Frustrated array of π junctions on the hexagonal close-packed lattice: moment bootstrap

On the infinite hexagonal close-packed lattice, each site has a phase θ and an integer charge n = −i∂/∂θ. A site has 6 in-plane bonds and 6 interlayer bonds. With θ_ij = θ_i − θ_j,
H = ½ Σ n_i² + 0.2 Σ_in-plane cos θ_ij + 0.1 Σ_interlayer cos θ_ij.
Bound the ground-state energy per site, e.

Bounds and proved ranges are rounded outwards (lower ends down, upper ends up). Gaps come from the rounded bounds.

A first lower bound is an uncertainty relation. Let C + iS = −0.2 Σ_in-plane exp i(θ − θ_j) − 0.1 Σ_interlayer exp i(θ − θ_j) around a site, so that C² + S² ≤ 3.24. For A = n − i(1/2)S, A†A ≥ 0 reads n² ≥ ½C − ¼S². A site's energy is at least ½n² − ½C ≥ (1/8)C² − ¼C − 0.405, so e ≥ −0.53.

Trial states give the upper bounds −0.0048 from a mean-field product with |⟨exp iθ⟩| = 0.42; −0.0201 from a product of clusters of 4 sites.

The bootstrap works with the moments of a large periodic lattice's ground state, which stays a ground state when averaged over the space group, complex conjugation, the global phase and (θ, n) → (−θ, −n). Let 1 be a neighbour of site 0 across an in-plane bond and 2 be a neighbour across an interlayer bond, with a prime for another such neighbour, and average over the choices. Products are Weyl-ordered. Then
e = ½⟨n²⟩ + 0.6⟨cos(θ₀ − θ₁)⟩ + 0.3⟨cos(θ₀ − θ₂)⟩.
Minimizing this under constraints that the ground state obeys gives a lower bound. For any operators O, the matrix ⟨O†O′⟩ is positive (positivity), and ⟨[H, O]⟩ = 0 (stationarity). As no O can lower the energy, the matrix G(O, O′) = ½⟨O†[H, O′] + O′†[H, O]⟩ is positive too (stability). For example,
⟨[H, n₀ exp i(θ₀ − θ₁)]⟩ = 0.1 + ½⟨cos(θ₁ − θ₁′)⟩ + 0.3⟨cos(θ₁ − θ₂)⟩ − ⟨n₀n₁ cos(θ₀ − θ₁)⟩ + ⟨n₀² cos(θ₀ − θ₁)⟩ − 0.1⟨cos(2θ₀ − 2θ₁)⟩ − ½⟨cos(2θ₀ − θ₁ − θ₁′)⟩ − 0.3⟨cos(2θ₀ − θ₁ − θ₂)⟩ = 0
⟨[H, n₀ exp i(θ₀ − θ₂)]⟩ = 0.05 + 0.6⟨cos(θ₁ − θ₂)⟩ + ¼⟨cos(θ₂ − θ₂′)⟩ − ⟨n₀n₂ cos(θ₀ − θ₂)⟩ + ⟨n₀² cos(θ₀ − θ₂)⟩ − 0.05⟨cos(2θ₀ − 2θ₂)⟩ − 0.6⟨cos(2θ₀ − θ₁ − θ₂)⟩ − ¼⟨cos(2θ₀ − θ₂ − θ₂′)⟩ = 0
G(n, n) = −0.6⟨cos(θ₀ − θ₁)⟩ − 0.3⟨cos(θ₀ − θ₂)⟩
G(exp(iθ), exp(iθ)) = 1/2
G(n exp(iθ), n exp(iθ)) = 1/8 + (3/2)⟨n²⟩ − 0.6⟨cos(θ₀ − θ₁)⟩ − 0.3⟨cos(θ₀ − θ₂)⟩
G(exp(iθ), n exp(iθ)) = 1/4 + ⟨n²⟩

The first rung is positivity for the operators 1, n₀, and n_j and exp ±iθ_0j for the 12 neighbours j of site 0. Later rungs add stationarity and stability, which grow with the moments in use, and these groups of operators (not counting any that the first rung has):
phases (13 operators): exp iθ within one step
doubles (24 operators): exp 2iθ_ij on bonds at site 0
kicks (74 operators): exp iθ_i times 1, n_i, n_j or exp iθ_ij on the same bonds
currents (48 operators): n_i exp ±iθ_ij there
Each dual certificate is checked in interval arithmetic. Its residual is controlled by a priori bounds from ⟨n²⟩ ≤ 1.9, which holds because e is at most the energy of n = 0.

Each row keeps the earlier constraints. Where there was a choice, the first column shows the gap that each candidate would leave, and the best was taken. Gaps to −0.0201 are relative to the best trial state's gain over the state n = 0, which is 0.0201.
gap if added | added | moments | largest matrix | e ≥ | gap | seconds (other candidates excluded)
– | first rung | 29 | 38 | −0.1501 | 647% | 0.03
phases 647%, doubles 646%, kicks 358%, currents 360%, stationarity 647%, stability 647% | kicks | 112 | 74 | −0.0921 | 358% | 0.1
phases 358%, doubles 358%, currents 358%, stationarity 351%, stability 357% | stationarity | 112 | 74 | −0.0907 | 351% | 0.1
phases 351%, doubles 351%, currents 345%, stability 340% | stability | 841 | 74 | −0.0885 | 340% | 3
phases 340%, doubles 337%, currents 325% | currents | 841 | 86 | −0.0854 | 325% | 5
phases 325%, doubles 321% | doubles | 1179 | 110 | −0.0847 | 321% | 9
– | phases | 1179 | 110 | −0.0847 | 321% | 11
The last rung has 106 stationarity equations. Its gap is 343% without stability, 337% without currents, 337% without stationarity, 327% without kicks, 325% without doubles and still 321% without phases.

Some optimal moments of the first and last rungs follow. They are uncertified, and quantities at an optimum use their unrounded values. Extremizing a moment on the last rung, with the energy held below the best trial state's, proves a range for it. A dash marks a first-rung moment that isn't in e, or a range that wasn't calculated.
moment | first rung | last rung | proved range
⟨n²⟩ | 0.11 | 0.15 | 0.04 to 0.37
⟨cos(θ₀ − θ₁)⟩ | −0.26 | −0.22 | −0.31 to −0.01
⟨cos(θ₀ − θ₂)⟩ | −0.16 | −0.10 | −0.25 to 0.09
⟨n₀n₁⟩ | – | −0.021 | –
⟨cos(2θ₀ − 2θ₁)⟩ | – | 0.051 | –
At the last optimum, G(exp(iθ), n exp(iθ))² ≤ G(exp(iθ), exp(iθ)) G(n exp(iθ), n exp(iθ)) reads 0.403² ≤ 0.500 × 0.515. In all, −0.0847 ≤ e ≤ −0.0201. Fitted to the last rung's moments, the operator A ≈ n₀ + 0.19i Σ_in-plane sin θ_0j + 0.087i Σ_interlayer sin θ_0j − 0.0024i Σ_in-plane sin 2θ_0j − 0.001i Σ_interlayer sin 2θ_0j has ⟨A†A⟩ = 0.00011 before rounding, against 0.15 for its first term alone, so its square is a nearly tight constraint.

With kicks, stationarity, stability, currents and doubles added, at other Josephson couplings:
factor | e ≥ | trial state's e | ⟨n²⟩
1/4 | −0.0049 | −0.0014 | 0.006 to 0.029
1/2 | −0.022 | −0.005 | 0.01 to 0.13
2 | −0.27 | −0.13 | 0.09 to 0.60
4 | −0.72 | −0.51 | 0.25 to 0.81